Weighted clusters for the spin-1/2 Heisenberg model on a bond-depleted face-centred cubic lattice, J = (1, 1)

Spins 1/2 sit on an infinite face-centred cubic lattice with 1/4 of its bonds removed. Its 3D cell has two sites (A, B), and B(0,−1,0) is B shifted by (0,−1,0) cells. Each cell's nine bonds form two symmetry classes:
class 1, J₁ = 1: A–B, A–B(0,−1,0), A–B(0,0,−1), A–B(1,−1,0), A–B(−1,0,−1), A–B(0,−1,−1) (making a connected net)
class 2, J₂ = 1: A–A(1,0,0), A–A(0,1,0), A–A(1,−1,0) (making sheets)
H = Σ J Sᵢ·Sⱼ counts each bond once, with ħ = 1. Bound the ground-state energy per site, e.

Bounds are rounded outwards (lower ones down, upper ones up), and a tiny safety margin can shift even round values. Unless stated otherwise, gaps and percentages come from the printed numbers.

Let c₁, c₂ be the means of ⟨S·S⟩ over each class. Then e = 3c₁ + 1.5 c₂. Adding angular momenta shows 2c₁ + c₂ ≥ −3/4 on a triangle (A, B, A(0,1,0)). Multiplying by 1.5 gives e ≥ −1.1250.

Any state bounds e from above. These repeat a unit along the given cell vectors, perhaps with commuting or disjoint gates on top, so that interval arithmetic can evaluate them on the infinite lattice.
optimized unit | repeated by | e ≤
four unentangled spins | (1,0,0) (1,−1,1) (1,−2,0) | −0.4375 + 10⁻⁶
four spins with 18 commuting gates exp(−iθSᶻSᶻ), one a bond, in local axes | (1,0,0) (1,−1,1) (1,−2,0) | −0.5935
one 16-site cluster | (3,−2,1) (1,0,−1) (0,2,0) | −0.5488
one 16-site cluster joined by four 4-site gates | (2,−1,1) (1,2,0) (1,−1,−1) | −0.5979

For Anderson's cluster bound, spread one cell's total couplings, 6 for c₁ and 3 for c₂, over the matching terms in a cluster, to make an operator W. Averaged over its symmetry copies, ⟨W⟩ = 2e in the ground state, so e ≥ λ/2 for its lowest eigenvalue λ. The weights can be tuned, and other terms added with weights that cancel over equivalent places, since neither changes that average. These are six of 50 clusters tried with tuned weights, each the best trade-off of bound and simplicity in its size range, except V, picked as a weaker contrast:
I, a tetrahedron with one of its 24 neighbours: A, A(1,0,0), A(0,1,0), B(0,0,−1), B
II, B with its six neighbours: B, A, A(0,1,0), A(0,0,1), A(−1,1,0), A(1,0,1), A(0,1,1)
III, a class-1 bond with nine of its 14 neighbours: A, B, A(0,1,1), A(0,1,0), A(−1,1,0), A(1,0,0), A(−1,0,0), B(0,0,−1), B(−1,0,−1), A(0,0,1), A(1,0,1)
IV, A with its twelve neighbours: A, A(1,0,0), A(−1,0,0), A(0,1,0), A(0,−1,0), A(1,−1,0), A(−1,1,0), B, B(0,−1,0), B(0,0,−1), B(1,−1,0), B(−1,0,−1), B(0,−1,−1)
V, B with its six neighbours and six further sites: B, A, A(0,1,0), A(0,0,1), A(−1,1,0), A(1,0,1), A(0,1,1), A(1,0,0), A(−1,0,0), A(−1,2,0), A(1,1,1), A(1,−1,1), A(−1,1,1)
VI, A with its twelve neighbours and one further site: A, B(0,−1,−1), A(0,−1,0), A(1,−1,0), A(1,0,0), A(−1,0,0), B(0,−1,0), B(1,−1,0), A(0,1,0), A(−1,1,0), B, B(0,0,−1), B(−1,0,−1), B(−1,1,−1)

The table has certified lower bounds on e, with the number of free weights in brackets. The gap is from a row's best bound to the best trial state's energy, relative to that energy's magnitude, 0.5979.
cluster | sites | bonds by class | equal weights | tuned weights | added pair terms | added four-site terms | gap | seconds
I | 5 | 5+3 | −1.1504 | −1.0179 (3) | none free | −1.0179 (4) | 70% | <0.1
II | 7 | 6+6 | −0.8751 | none free | none free | none free | 46% | <0.1
III | 11 | 12+10 | −0.9355 | −0.8178 (11) | −0.8163 (18) | not run | 37% | 0.4
IV | 13 | 18+12 | −0.8909 | −0.7842 (2) | none free | −0.7593 (10) | 27% | 2
V | 13 | 6+18 | −1.2473 | −0.8414 (1) | −0.8367 (3) | −0.8313 (13) | 39% | 2
VI | 14 | 20+12 | −0.9247 | −0.7827 (16) | −0.7763 (39) | not run | 30% | 5
On IV, tuned weights close 36% of the gap from −0.8909, added pair terms none and added four-site terms 8.5%. The 11 sites of III beat the 13 of V by 0.015.

Number the sites of VI from 1 to 14. Each row's terms share its weight evenly.
for | terms | equal weight | mean in a ground state of that W | tuned weight
c₁ | 1–2 | 0.3 | −0.339 | 0.612
c₁ | 1–7, 1–8 | 0.6 | −0.301 | 1.224
c₁ | 1–11 | 0.3 | −0.009 | 0.618
c₁ | 1–12, 1–13 | 0.6 | −0.184 | 1.226
c₁ | 2–3, 2–4 | 0.6 | −0.377 | 0.381
c₁ | 3–7, 4–8 | 0.6 | −0.546 | 0.384
c₁ | 5–8, 6–7 | 0.6 | −0.197 | 0.366
c₁ | 5–12, 6–13 | 0.6 | −0.678 | 0.374
c₁ | 9–11, 10–11 | 0.6 | −0.490 | 0.386
c₁ | 9–12, 10–13 | 0.6 | −0.042 | 0.379
c₁ | 9–14, 10–14 | 0.6 | −0.484 | 0.05
c₂ | 1–3, 1–4 | 0.5 | 0.172 | 0.825
c₂ | 1–5, 1–6 | 0.5 | 0.123 | 0.829
c₂ | 1–9, 1–10 | 0.5 | −0.055 | 0.85
c₂ | 3–4 | 0.25 | 0.074 | 0.077
c₂ | 3–6, 4–5 | 0.5 | 0.058 | 0.171
c₂ | 5–9, 6–10 | 0.5 | 0.015 | 0.151
c₂ | 9–10 | 0.25 | 0.244 | 0.097
Equal weights let c₁ be −0.678 on 5–12 but −0.009 on the equivalent 1–11. Tuning gives these two terms the weights 0.19 and 0.62, and both means become −0.258 in a mixture of the tuned W's lowest states. For total Sᶻ = 0, 1, 2, 3, 4, W's lowest levels are −1.5654, −1.5654, −1.5654, −1.5550, −1.4297, and no other sector goes below the least of them. With these rounded weights, interval Cholesky factorization proves W ≥ −1.5654, so e ≥ −0.7827.

That optimum still tells apart operators that the lattice makes equivalent. Added terms equalize the sets (a), (b) and (c) in turn, each the best of up to four tried, using 13 of the 23 further free weights.
set | added terms | mean just before its turn | weight
(a) | S·S on 2–12, 2–13 | 0.125 | 0.057
(a) | S·S on 7–8 | 0.128 | 0.041
(a) | S·S on 7–11, 8–11 | 0.126 | 0.036
(a) | S·S on 12–13 | 0.124 | 0.003
(a) | S·S on 12–14, 13–14 | −0.070 | −0.137
(b) | S·S on 1–14 | −0.030 | −0.17
(b) | S·S on 2–5, 2–6 | 0.006 | 0.1
(b) | S·S on 3–8, 4–7 | 0.007 | 0.107
(b) | S·S on 3–13, 4–12 | 0.001 | 0.027
(b) | S·S on 5–11, 6–11 | 0.003 | −0.029
(b) | S·S on 7–10, 8–9 | 0.003 | 0.04
(b) | S·S on 9–13, 10–12 | −0.005 | −0.075
(c) | S·S on 2–7, 2–8 | 0.186 | 0.239
(c) | S·S on 7–13, 8–12 | 0.183 | 0.051
(c) | S·S on 11–12, 11–13 | 0.182 | −0.128
(c) | S·S on 11–14 | 0.157 | −0.162
The 18 earlier weights are now 0.626, 1.239, 0.681, 1.298, 0.307, 0.339, 0.296, 0.415, 0.395, 0.366, 0.038, 0.815, 0.851, 0.851, 0.086, 0.16, 0.158, 0.079. With this rounding, W ≥ −1.5544, so e ≥ −0.7772, a gain of 0.0055. With unrounded weights, the three steps bring 69.1%, 11.5% and 19.4% of the gain. The table's −0.7763 comes from a separate certificate, with all 39 free weights tuned to seven decimals.

The best lower bound is the table's entry for IV with added four-site terms, whose certificate isn't printed. So −0.7593 ≤ e ≤ −0.5979, which is 0.1604 to 0.3218 below the unentangled state's −0.4375. Diagonalizing 20 sites with periods (3,−1,1) (1,2,0) (1,−1,−1) gives an uncertified −0.6591.
uncertified mean | optimum of cluster IV | best trial state | difference × coefficient in e
c₁ | −0.2687 | −0.2154 | 0.1599
c₂ | 0.0312 | 0.0323 | 0.0017
The last column adds up to 0.1616, which differs from cluster IV's gap of 0.1614 owing to rounding.

Retuning cluster IV, without added terms, at other values of J₂ gives these bounds, beside its uncertified means:
J₂ | e ≥ | c₁ | c₂
0.25 | −0.9129 | −0.33 | 0.21
0.5 | −0.8422 | −0.32 | 0.16
0.75 | −0.7971 | −0.29 | 0.08
1.25 | −0.7997 | −0.22 | −0.07
1.5 | −0.8342 | −0.20 | −0.11
2 | −0.9296 | −0.17 | −0.14
Used as a trial state at another J₂, the original ground state has energy e + (1.5 c₂)(J₂ − 1), which can't be below that row's bound. Since e ≤ −0.5979, J₂ = 2 gives c₂ ≥ (−0.9296 + 0.5979)/1.5 ≥ −0.222.